Casimir bounds for a Heisenberg magnet on the complete graph of five sites

Site i has spin sᵢ and spin vector Sᵢ (ħ = 1). Enclose the lowest eigenvalue E₀ of
  (a) H = 3S₁·S₂ + S₁·S₃ + S₁·S₄ + 3S₁·S₅ + S₂·S₃ + 3S₂·S₄ + S₂·S₅ + 3S₃·S₄ + 3S₃·S₅ + S₄·S₅, with all spins 1/2
  (b) H = −S₁·S₂ − S₁·S₃ + 2S₁·S₄ − S₁·S₅ − S₂·S₃ + 2S₂·S₄ − S₂·S₅ + 2S₃·S₄ + 2S₃·S₅ + 2S₄·S₅, with all spins 1/2

Bounds are rounded outwards (lower ones down, upper ones up). Percentages come from the rounded numbers as printed.

(a) Giving each term its own lowest eigenvalue, E₀ ≥ −15. Larger blocks can do better, and the addition of angular momenta solves some of them.

If the spins of two groups of sites add up to p ≥ q, the scalar product of their spin vectors is at least −q(p + 1). Allowing stars (a site with some of its neighbours), write H as the sum of the left sides in
  S₁·(S₂ + S₅) ≥ −(1/2)·2 = −1
  (1/2)S₁·(S₂ + S₃ + S₄ + S₅) ≥ −(1/2)·(1/2)·3 = −3/4
  S₂·(S₁ + S₄) ≥ −1
  (1/2)S₂·(S₁ + S₃ + S₄ + S₅) ≥ −3/4
  S₃·(S₄ + S₅) ≥ −1
  (1/2)S₃·(S₁ + S₂ + S₄ + S₅) ≥ −3/4
  S₄·(S₂ + S₃) ≥ −1
  (1/2)S₄·(S₁ + S₂ + S₃ + S₅) ≥ −3/4
  S₅·(S₁ + S₃) ≥ −1
  (1/2)S₅·(S₁ + S₂ + S₃ + S₄) ≥ −3/4
The shared terms add up: 1 + 1/2 + 1 + 1/2 = 3 for S₁·S₂, S₁·S₅, S₂·S₄, S₃·S₄, S₃·S₅; 1/2 + 1/2 = 1 for S₁·S₃, S₁·S₄, S₂·S₃, S₂·S₅, S₄·S₅. So E₀ ≥ −35/4 = −8.75.

Over all pairs of a group with total spin S, Σ Sᵢ·Sⱼ = [S(S+1) − Σ sᵢ(sᵢ+1)]/2. Allowing fully connected groups, write H as the sum of the left sides in
  (1/2)S₁·(S₂ + S₅) ≥ −(1/2)·(1/2)·2 = −1/2
  (1/2)S₂·(S₁ + S₄) ≥ −1/2
  (1/2)S₃·(S₄ + S₅) ≥ −1/2
  (1/2)S₄·(S₂ + S₃) ≥ −1/2
  (1/2)S₅·(S₁ + S₃) ≥ −1/2
  S₁·S₂ + S₁·S₄ + S₂·S₄ ≥ (3/4 − 3·(3/4))/2 = −3/4
  S₁·S₂ + S₁·S₅ + S₂·S₅ ≥ −3/4
  S₁·S₃ + S₁·S₅ + S₃·S₅ ≥ −3/4
  S₂·S₃ + S₂·S₄ + S₃·S₄ ≥ −3/4
  S₃·S₄ + S₃·S₅ + S₄·S₅ ≥ −3/4
Here 1/2 + 1/2 + 1 + 1 = 3 for S₁·S₂, S₁·S₅, S₂·S₄, S₃·S₄, S₃·S₅. So E₀ ≥ −25/4 = −6.25. Allowing bipartite blocks (two groups with every bond between them) gains nothing.

For an upper bound, take 2a + 3b − c, where a = (1,2)(3,4), b = (1,2)(3,5), c = (1,3)(4,5) are products of singlets (↑↓ − ↓↑)/√2, with the free spin up. Between two of them, Sᵢ·Sⱼ is −3/4 or 3/4 times the overlap if their bonds link i to j in an odd or even number of steps, and otherwise 0. So
  ⟨a|H|a⟩ = (3/4)(−3 − 3) = −9/2
  ⟨a|b⟩ = 1/2, ⟨a|H|b⟩ = (3/8)(−3 − 3 − 3 + 1) = −3
  ⟨a|c⟩ = −1/4, ⟨a|H|c⟩ = (−3/16)(−3 − 1 + 1 − 3 + 1 − 3 + 1 − 3 + 3 − 1) = 3/2
  ⟨b|H|b⟩ = (3/4)(−3 − 3) = −9/2
  ⟨b|c⟩ = 1/4, ⟨b|H|c⟩ = (3/16)(−3 − 1 − 1 + 3 + 1 + 3 − 1 + 3 − 3 − 1) = 0
  ⟨c|H|c⟩ = (3/4)(−1 − 1) = −3/2
and ⟨H⟩ = [4·(−9/2) + 12·(−3) − 4·(3/2) + 9·(−9/2) − 3/2]/[4 + 12·(1/2) − 4·(−1/4) + 9 − 6·(1/4) + 1] = −68/13 ≤ −5.2307.

Hence −6.25 ≤ E₀ ≤ −5.2307, a gap of 19% of the trial energy's depth below the spectrum's mean (at 0). Numerically (uncertified) E₀ ≈ −5.2361, so the lower bound has over 99% of the slack.

(b) Term by term, E₀ ≥ −35/4.

Allowing stars, write H as the sum of the left sides in
  −S₁·S₂ ≥ −1/4
  −S₁·S₃ ≥ −1/4
  −S₁·S₅ ≥ −1/4
  −S₂·S₃ ≥ −1/4
  −S₂·S₅ ≥ −1/4
  2S₃·S₅ ≥ −2·(1/2)·(3/2) = −3/2
  2S₄·(S₁ + S₂ + S₃ + S₅) ≥ −2·(1/2)·3 = −3
So E₀ ≥ −23/4 = −5.75.

Allowing fully connected groups, write H as the sum of the left sides in
  −S₁·S₂ ≥ −1/4
  −S₁·S₃ ≥ −1/4
  −S₁·S₅ ≥ −1/4
  −S₂·S₃ ≥ −1/4
  −S₂·S₅ ≥ −1/4
  2S₄·(S₁ + S₂) ≥ −2·(1/2)·2 = −2
  2[S₃·S₄ + S₃·S₅ + S₄·S₅] ≥ 2(3/4 − 3·(3/4))/2 = −3/2
So E₀ ≥ −19/4 = −4.75. Allowing bipartite blocks gains nothing.

For an upper bound, take the state with
  S₄ and S₁ + S₂ (spin 1) coupled to spin 1/2 up, with scalar product −1 and ⟨S₁ᶻ⟩ = ⟨S₂ᶻ⟩ = 1/3, ⟨S₄ᶻ⟩ = −1/6
  the singlet S₃·S₅ = −3/4
In a group of sites at its largest spin p, Sᵢ acts as sᵢ/p times the group's spin, and an inner bond gives sᵢsⱼ. The moments follow from a rule: if spins p and q are coupled to total spin S with Sᶻ = S, the first has the mean z component [S(S+1) + p(p+1) − q(q+1)]/(2S + 2). A bond between separate factors of the state gives ⟨Sᵢᶻ⟩⟨Sⱼᶻ⟩. This gives ⟨H⟩ = −1/4 + 2·(−1/2) + 2·(−1/2) + 2·(−3/4) = −15/4 = −3.75.

Hence −4.75 ≤ E₀ ≤ −3.75, a gap of 27% of the trial energy's depth below the spectrum's mean (at 0). Numerically E₀ ≈ −3.7500, so the lower bound has all of the slack.